One biased qubit and two modes with rotating-wave and transverse coupling

With Pauli matrices X, Y, Z and untruncated oscillators a and b, in units of a's quantum,
H = 0.25X + 0.5Z + a†a + b†b + [(0.4X − 0.4iY)a† + h.c.] + 0.8X(b + b†).
Bound the ground energy E from below, by sums of squares and by constraints on the ground state's moments.

Bounds are rounded outwards (lower ones down, upper ones up). Gaps and percentages come from the printed numbers, unless stated otherwise.

H is real. A Ritz state with up to 10 quanta gives E ≤ −1.15271002, which is S ≈ 0.594 below the uncoupled level at −0.559. Dropping the squares A†A with A = 0.4X − 0.4iY + a and A†A with A = 0.8X + b leaves −0.96 + 0.25X + 0.18Z, so E ≥ −1.2681, a gap of 0.19 S.

Any other squares A†A may be dropped too, if what remains acts on the qubit alone. Letting A combine a, a†, b, b† and qubit operators of the same symmetry gives −1.2017, closing 58% of that gap. Further terms in A, the best pair first, with the runners-up in brackets:
Zb and Zb†: −1.1626, 91% closed (in their place, the pair with Za would reach about −1.1637 and that with iYa −1.1664).
iYb and iYb†: −1.1576, 96% closed (in their place, the pair with iYa would reach about −1.1609 and that with Xa −1.1613).
Xb and Xb†: −1.1563, 97% closed (in their place, the pair with Za would reach about −1.1571 and that with Xa −1.1573).
Za and Za†: −1.1555, 98% closed (in their place, the pair with Xa would reach about −1.1563 and that with iYa −1.1563).
Xa and Xa†: −1.1546, 98% closed (in their place, the pair with iYa would reach about −1.1546).

Pruned and rounded, such a certificate is H = R + Σ Qᵢⱼvᵢ†vⱼ, with Q positive semidefinite and given by its lower triangle:
v = (X, iY, Z, a, a†, iYb, iYb†, Zb, Zb†),
Q = [0.208; −0.25, 0.742; −0.029, 0.054, 0.049; 0.418, −0.299, −0.006, 0.983; −0.018, 0.101, 0.006, 0, 0.017; 0.053, −0.167, −0.048, 0.023, −0.023, 0.068; −0.053, 0.167, 0.048, −0.023, 0.023, −0.067, 0.068; −0.086, 0.609, −0.051, −0.023, 0.099, −0.071, 0.071, 0.781; −0.086, 0.191, 0.051, −0.099, 0.023, −0.071, 0.071, 0.067, 0.083].
Expanding reproduces H's terms with oscillators, for example:
Xa: 0.418 − 0.018 = 0.4
iYa: 0.299 + 0.101 = 0.4
Xb: 0.609 + 0.191 − 0.048 + 0.048 = 0.8
a†a: 0.983 + 0.017 = 1
b†b: 0.068 + 0.068 + 0.781 + 0.083 = 1
b: −0.167 + 0.167 − 0.051 + 0.051 = 0
Za: −0.006 + 0.006 = 0
iYb: 0.086 − 0.086 = 0
Zb: −0.053 + 0.053 = 0
b²: −0.067 + 0.067 = 0
What remains is R = −1.167, so E ≥ −1.167. This short version closes 88% of the first gap.

Allowing every A that is linear in the oscillators is the same as minimizing ⟨H⟩ over moments of degree 2 with all ⟨A†A⟩ ≥ 0, and gives −1.1546. An eigenstate also has ⟨[H, O]⟩ = 0, which that optimum violates. Of the most violated cases, these four gain most, with shares from unrounded bounds:
[H, Zb] = −0.8iY − 0.5iYb − Zb − 0.8(Xab − Xa†b) − 0.8i(Yab + Ya†b) − 1.6i(Yb² + Yb†b) has the mean 0.016. Imposed alone, it closes 2.4% of what is left.
[H, Xb] = −0.8 − Xb + iYb + 0.8(Zab − Za†b) has the mean 0.0080. Imposed alone, it closes 2.4% of what is left.
[H, Xa] = −0.4 − 0.4Z − Xa + iYa + 0.8(Za² − Za†a) has the mean 0.0056. Imposed alone, it closes under 1% of what is left.
[H, iYb] = −0.8Z + Xb − iYb − 0.5Zb − 0.8(Zab + Za†b) − 1.6(Zb² + Zb†b) has the mean 0.016. Imposed alone, it closes under 1% of what is left.
A ground state has ⟨O†[H, O]⟩ ≥ 0 as well, since O cannot lower its energy. The cases that limit the fourth moments are
O = a²: ⟨0.8Xa†²a − 0.8iYa†²a + 2a†²a²⟩ ≤ 0.
O = ab: ⟨0.8Xa†b†a + 0.4Xa†b†b − 0.4iYa†b†b + 2a†b†ab⟩ ≤ 0.
O = b²: ⟨1.6Xb†²b + 2b†²b²⟩ ≤ 0.

In the table O runs over the products whose commutator fits the degree, and ⟨Oᵢ†[H, Oⱼ]⟩ is a positive matrix.
constraints | moments | lower bound | gap/S | time
degree 2: squares | 32 | −1.1546 | 0.0032 | 8 ms
and [H, O] | 32 | −1.15370 | 0.0017 | 9 ms
and O†[H, O] | 32 | −1.15370 | 0.0017 | 20 ms
degree 4: squares alone | 145 | −1.1546 | 0.0032 | 40 ms
and O†[H, O] for O = a², ab, b² | 145 | −1.15289 | 3.0e-4 | 40 ms
and [H, O] | 145 | −1.152804 | 1.6e-4 | 50 ms
and O†[H, O] | 145 | −1.15271007 | 8.4e-8 | 90 ms
Squares of degree 4 alone gain nothing, as their quartic terms cannot cancel. The solver's residuals are bounded with the ground state's ‖aᵏψ‖ ≤ 0.8ᵏ and ‖bᵏψ‖ ≤ 0.8ᵏ, which follow from taking those powers for O. Maximizing ⟨H⟩ under the last row's constraints gives E ≤ −1.152691 with no trial state.

With ⟨H⟩ held below the Ritz bound, the sixth row encloses these moments of the equal mixture of ground states:
moment | first row's optimum (uncertified) | proved
⟨X⟩ | −0.915 | [−0.929, −0.927]
⟨Z⟩ | −0.299 | [−0.299, −0.296]
⟨Xa⟩ | −0.326 | [−0.3282, −0.3274]
⟨iYa⟩ | −0.077 | [−0.0735, −0.0726]
⟨Xb⟩ | −0.726 | [−0.7252, −0.7247]
⟨a²⟩ | 0.100 | [0.1018, 0.1021]
⟨a†a⟩ | 0.146 | [0.1449, 0.1457]
⟨b†b⟩ | 0.563 | [0.5632, 0.5639]